Delsarte–Yudin bounds for 116 particles on the sphere S⁷ with the Gaussian core exp(−1.5r²)

N = 116 classical particles lie on the unit sphere in ℝ⁸, and r is the chord between two. The energy E sums exp(−1.5r²) over all 6670 pairs, and E₀ is its minimum.

Bounds are rounded outwards (lower ones down, upper ones up). Gaps come from the printed bounds, and shares of the gap are rounded so that they add up.

With t = x·y = 1 − r²/2, a pair has f(t) = exp(3t − 3). The zonal polynomials of S⁷ are P₁ = t, P₂ = (8t² − 1)/7, P₃ = (10t³ − 3t)/7, P₄ = (40t⁴ − 20t² + 1)/21, P₅ = (56t⁵ − 40t³ + 5t)/21, P₆ = (896t⁶ − 840t⁴ + 180t² − 5)/231, … By the addition theorem, each structure factor S_k = 1 + (1/58) Σ_pairs P_k(t) is a sum of squares. For h = Σ c_k P_k,
E = 6728 c₀ − 58 h(1) + Σ_pairs (f − h) + 58 Σ_(k≥1) c_k S_k,
so E₀ ≥ 6728 c₀ − 58 h(1) if h ≤ f and c₁, c₂, … ≥ 0.

Where should h touch f? The uniform moments are ⟨t^j⟩ = 0, 1/8, 0, 3/80, 0, 1/64, … If S₁ to S_m vanished, a particle's 115 partners would have Σ t^j = 116⟨t^j⟩ − 1 = −1, 27/2, −1, 67/20, −1, 13/16, … up to j = m. Rule m, the Gauss or Radau quadrature for these sums, puts w partners at each root t of a polynomial. As f's derivatives are nonnegative, its Hermite interpolant there is an h ≤ f. Each has c_k ≥ 0, and proves E₀ ≥ 58 Σ w f. The last column is the rule's own 1 + Σ w P_(m+1)(t), which no real configuration can make negative. All entries are calculated from the unrounded t and w.
m | polynomial | t (w) | f(t) | lower bound | S_(m+1)
1 | 115t + 1 | −0.009 (115) | 0.04851 | 323 | −15
2 | (t + 1)(228t − 25) | −1 (12.26), 0.110 (102.74) | 0.002479, 0.06918 | 413 | −16
3 | 214t² + 14t − 25 | −0.376 (53.48), 0.311 (61.52) | 0.01611, 0.1264 | 501.1 | −3.3
4 | (t + 1)(250t² − 22t − 25) | −1 (2.11), −0.275 (62.48), 0.363 (50.41) | 0.002479, 0.02180, 0.1481 | 512.16 | −2.4
5 | 180t³ + 70t² − 40t − 7 | −0.641 (13.24), −0.151 (60.53), 0.403 (41.23) | 0.007279, 0.03168, 0.1667 | 515.360 | 1.1
At m = 6 the rule needs w = −5.7 at t = −1. Rule 5 has S₇ = 2.8, S₈ = 0.94, S₉ = −0.28, S₁₀ = 1.1, S₁₁ = 1.4.

For an explicit h of degree 5, round the nodes to −0.6, −0.6, −0.2, −0.2, 0.4, 0.4 (doubled where h is tangent). Calculated unrounded and shown to 7 decimals, f's divided differences are
order 0: 0.0082297, 0.0082297, 0.0273237, 0.0273237, 0.1652989, 0.1652989
order 1: 0.0246892, 0.0477349, 0.0819712, 0.2299586, 0.4958967
order 2: 0.0576142, 0.0855906, 0.2466457, 0.4432301
order 3: 0.0699408, 0.1610552, 0.3276406
order 4: 0.0911143, 0.1665854
order 5: 0.0754711
h = 0.0082297 + 0.0246892(t + 0.6) + 0.0576142(t + 0.6)² + 0.0699408(t + 0.6)²(t + 0.2) + 0.0911143(t + 0.6)²(t + 0.2)² + 0.0754711(t + 0.6)²(t + 0.2)²(t − 0.4)
= 0.0496975 + 0.1485754t + 0.2236366t² + 0.2338368t³ + 0.1816796t⁴ + 0.0754711t⁵
= 0.0844651 + 0.2281603 P₁ + 0.2751669 P₂ + 0.2014213 P₃ + 0.0953818 P₄ + 0.0283017 P₅.
Here f − h = (t + 0.6)²(t + 0.2)²(t − 0.4)² f⁽⁶⁾(ξ)/720 ≥ 0, h(1) = 0.9128971 and E₀ ≥ 515.33.

Rule 5 violates S₉ ≥ 0. Linear programs go further, with h ≤ f proved in interval arithmetic.
degree | k > 5 held at S_k ≈ 0 | nearest shells t (w) with w ≥ 0.01, uncertified | lower bound | next S_k ≤ −0.002 (k ≤ 20) | seconds
9 | 9 | −0.366 (11.09), −0.122 (53.26), 0.406 (40.45) | 515.417 | – | 0.06

The best of 311 numerical descents has, numerically, 3 kinds of site (84 + 28 + 4), with t from −1 to 0.756. Its verified energy gives 515.417 ≤ E₀ ≤ 515.753. Random positions average 566.60, so the correlation energy (the amount that the upper bound saves) is 50.85. Relative to the correlation energy, the gap is 379% at degree 1, 202% at 2, 29% at 3, 7.1% at 4, 0.77% at 5 and 0.66% at 9.

Of the remaining gap of 0.336, Σ (f − h) supplies 62.9% (all shares are uncertified, and from unrounded values). Here the trial's pairs are assigned to the relaxed optimum's nearest shell in t:
r | partners, relaxed | partners, trial | share of gap
1.090 | 40.4 | 46.86 | 49.4%
1.498 | 53.3 | 47.79 | 1.1%
1.653 | 11.1 | 13.52 | 0.1%
1.827 | 10.2 | 6.83 | 12.3%
The S_k supply 37.1%. Forbidding P_k at degree 9 adds the last column to the relative gap. A 0 means zero within the solvers' tolerance.
k | c_k | relaxed S_k | trial S_k | share of gap | loss
1 | 0.228 | 0 | 0 | 0% | 843%
2 | 0.276 | 0 | 7.0×10⁻⁵ | 0.3% | 350%
3 | 0.202 | 0 | 0 | 0% | 170%
4 | 0.0970 | 0 | 0.0015 | 2.4% | 26%
5 | 0.0295 | 0 | 0.0015 | 0.8% | 5.5%
6 | 0 | 1.2 | 1.7 | 0% | 0
7 | 0 | 2.6 | 2.0 | 0% | 0
8 | 0 | 0.92 | 0.64 | 0% | 0
9 | 0.00371 | 0 | 0.52 | 33.6% | 0.11%

No slack term can exceed the gap, so a ground state has S₁ ≤ 0.336/(58c₁) ≤ 0.026, or |Σx| ≤ 1.8.